Anticommutation bounds for the Ising–Dzyaloshinskii–Moriya model on a butterfly with four outer sites

With Pauli matrices X, Y, Z on 8 sites, H is the sum of
3ZᵢZⱼ + XᵢYⱼ − YᵢXⱼ on i–j = 1–2, 1–3, 1–4, 1–5, 1–6, 2–3, 2–4, 2–7, 2–8, 3–5, 3–7, 4–6, 4–8
Bound its lowest eigenvalue E₀.

Bounds, including those on the stars' eigenvalues, are rounded outwards (lower ones down, upper ones up). Percentages come from the printed bounds.

The 39 terms alone give E₀ ≥ −13×3 − 26×1 = −65. If strings P anticommute in pairs, (Σ cP)² = Σ c². Split H into such groups, and add up their minima:
  3Z₁Z₂ − Y₂X₄ + X₂Y₇ ≥ −√11
  X₁Y₂ + 3Z₂Z₃ + X₂Y₈ ≥ −√11
  −Y₁X₂ + 3Z₁Z₅ + X₁Y₆ ≥ −√11
  3Z₁Z₃ − Y₁X₅ + X₃Y₅ ≥ −√11
  X₁Y₃ + 3Z₃Z₅ + X₃Y₇ ≥ −√11
  −Y₁X₃ − Y₃X₅ + 3Z₃Z₇ ≥ −√11
  3Z₁Z₄ − Y₄X₆ + X₄Y₈ ≥ −√11
  X₁Y₄ − Y₁X₆ + 3Z₄Z₆ ≥ −√11
  −Y₁X₄ + X₁Y₅ + 3Z₁Z₆ ≥ −√11
  X₂Y₃ − Y₂X₇ + 3Z₂Z₈ ≥ −√11
  −Y₂X₃ + 3Z₂Z₇ − Y₃X₇ ≥ −√11
  3Z₂Z₄ + X₄Y₆ − Y₄X₈ ≥ −√11
  X₂Y₄ − Y₂X₈ + 3Z₄Z₈ ≥ −√11
So E₀ ≥ −13×√11 ≥ −43.117.

Or split H into stars, each with half of each of one site's bonds. Their lowest eigenvalues are at least −7.904 for {1,2}, −6.425 for {3,4} and −3.562 for {5,6,7,8}, so E₀ ≥ −42.906.

From above, take a stabilizer state with Z₁Z₆ = X₁Y₆ = Z₂Z₇ = X₂Y₇ = Z₃Z₅ = X₃Y₅ = Z₄Z₈ = X₄Y₈ = −1. Then Y₁X₆ = Z₁Z₆·X₁Y₆ = +1, Y₂X₇ = Z₂Z₇·X₂Y₇ = +1, Y₃X₅ = Z₃Z₅·X₃Y₅ = +1 and Y₄X₈ = Z₄Z₈·X₄Y₈ = +1. The other 27 terms average 0, as each anticommutes with one of these (Z₁Z₂ with X₁Y₆, X₁Y₂ with Z₁Z₆, Y₁X₂ with Z₁Z₆, Z₁Z₃ with X₁Y₆, X₁Y₃ with Z₁Z₆, Y₁X₃ with Z₁Z₆, Z₁Z₄ with X₁Y₆, X₁Y₄ with Z₁Z₆, …). So E₀ ≤ −4×3 − 8×1 = −20.

Diagonalization certifies −23.85558 ≤ E₀ ≤ −23.85557. Relative to that upper bound, the groups are 81% off, the stars 80% and the stabilizer state 16%. A moment bound minimizes ⟨H⟩ requiring only ⟨O†O⟩ ≥ 0, for O in the span of 1 and:
  the 24 single Paulis (77 moments after symmetry): E₀ ≥ −41.791, 75% off
  the 39 terms, knowing only which anticommute (Lovász): E₀ ≥ −42.250, 77% off
  the terms, with their true products (245 moments): E₀ ≥ −26.811, 12% off
  + all strings on a site or bond (852 moments, 0.6 s): E₀ ≥ −25.083, 5.1% off
  + products of touching terms (2480 moments, 12 s): E₀ ≥ −23.85558, <0.001% off

Uncertified means of each type of term:
term | Lovász | last relaxation | a ground state
ZZ | −0.923 | −0.323 | −0.323
XY | −0.240 | −0.433 | −0.433
YX | 0.240 | 0.433 | 0.433